Handy–Bessis bounds for a linear rotor in the potential 8 cos θ, with M = 2

A linear rigid rotor at an angle θ to a field has H = J² + V, with V = 8 cos θ, in units of its rotational constant. Its angular momentum about the field is M = 2, and J is not truncated. Bound the lowest level of this sector, E₀.

Bounds, including derived ones, are rounded outwards (lower ones down, upper ones up). Widths and widening factors come from the printed numbers, and keep two significant digits.

Let z = cos θ, with a prime for d/dz. The lowest state has no node, so μₜ = ∫zᵗ Gψ dz, with G = (1 − z²), are the moments of a positive measure. For a test function Gh, (H − E)Gh = GR with
  R = (z² − 1)h″ + 6zh′ + (8z + 6 − E)h.
At E = E₀, ∫GRψ dz = 0. Taking h = zᵗ gives
  8μₜ₊₁ + [(t + 2)(t + 3) − E]μₜ − t(t − 1)μₜ₋₂ = 0
With μ₀ = 1, in terms of E alone,
  μ₁ = −0.75 + 0.125E
  μ₂ = (72 − 18E + E²)/64
  μ₃ = (−1312 + 432E − 38E² + E³)/512
  μ₄ = (37056 − 13888E + 1572E² − 68E³ + E⁴)/4096
  μ₅ = (−1501056 + 606528E − 79144E² + 4428E³ − 110E⁴ + E⁵)/32768

Their Hankel matrix must be positive, also when weighted by 1 − z². For instance,
  μ₂ − μ₁² = (18 − 3E)/32 ≥ 0
  μ₂μ₄ − μ₃² = (473344 − 266688E + 56944E² − 5812E³ + 280E⁴ − 5E⁵)/131072 ≥ 0
Where that fails, some h has R > 0, which the integral above forbids at E₀. At E = 4.4,
  h = −z³ + 3z² − 4.7z + 4
  h′ = −3z² + 6z − 4.7
  h″ = −6z + 6
  R = −8z⁴ − 1.6z³ + 9.2z² + 2.28z + 0.4
R is positive for −1 < z < 1, with minimum 0.26 at z ≈ −0.123. As h > 0 too, the local energy E + R/h exceeds E, and E₀ > 4.4 (Barta).
At E = 4.66,
  h = z³ − 3z² + 5.5z − 4.3
  h′ = 3z² − 6z + 5.5
  h″ = 6z − 6
  R = 8z⁴ + 1.34z³ − 2.02z² − 0.03z + 0.238
R is positive for −1 < z < 1, with minimum 0.044 at z ≈ −0.421. Here h < 0, so the local energy E + R/h is below E, and E₀ < 4.66.
The table has the best bounds found as more moments are used, each with an exactly checked h. Diagonalization guides the search for E. The interval's width is relative to the first excitation energy in this sector, E₁ − E₀ ≈ 7.28.

moments up to | matrix size | E₀ | width | seconds
z² | 2 | [0.4, 6.1] | 0.78 | 0.02
z⁴ | 3 | [4.47, 4.645] | 0.024 | 0.03
z⁶ | 4 | [4.6078, 4.60876] | 1.3×10⁻⁴ | 0.03
z⁸ | 5 | [4.6085003, 4.6085024] | 2.9×10⁻⁷ | 0.04

With moments up to z⁴: leaving out the matrix weighted by 1 − z² widens the interval to [−205.3, 4.645], by a factor of 1200.

Perturbation theory about the free rotor multiplies its lowest state by 1 + h₁ + h₂ + …, with
  h₁ = −(4/3)z
  h₂ = (16/21)z²
Its energy term vanishes at orders 3 and 5. Its partial sums, of the terms as rounded, compare with the best bounds on E₀ as follows.

order | energy term | sum | (sum − nearer bound)/(E₁ − E₀)
0 and 1 | 6 | 6.0000 | 0.19
2 | −32/21 ≈ −1.5238 | 4.4762 | −0.018
4 | 512/3087 ≈ 0.1659 | 4.6421 | 0.0046
6 | ≈ −0.0450 | 4.5971 | −0.0016

Let E* be the lowest level for M = 3. With test functions (1 − z²)^(3/2) h,
  R = (z² − 1)h″ + 8zh′ + (8z + 12 − E)h
  8μₜ₊₁ + [(t + 3)(t + 4) − E]μₜ − t(t − 1)μₜ₋₂ = 0
  μ₁ = −1.5 + 0.125E
  μ₂ = (240 − 32E + E²)/64
  μ₃ = (−7072 + 1200E − 62E² + E³)/512
At E = 11.05,
  h = −z³ + 4z² − 8.3z + 8.5
  h′ = −3z² + 8z − 8.3
  h″ = −6z + 8
  R = −8z⁴ + 1.05z³ + 9.4z² − 0.285z + 0.075
R is positive for −1 < z < 1, with minimum 0.073 at z ≈ 0.0151. Also h > 0, so E* > 11.05.
At E = 11.16,
  h = z³ − 3.6z² + 8.3z − 8.44
  h′ = 3z² − 7.2z + 8.3
  h″ = 6z − 7.2
  R = 8z⁴ + 2.04z³ − 1.424z² − 0.148z + 0.1104
R is positive for −1 < z < 1, with minimum 0.016 at z ≈ −0.389. Here h < 0, so the local energy E + R/h is below E, and E* < 11.16.
Moments up to z⁸ put E* in [11.14291139, 11.14291179], and E* − E₀ in [6.53440899, 6.53441149].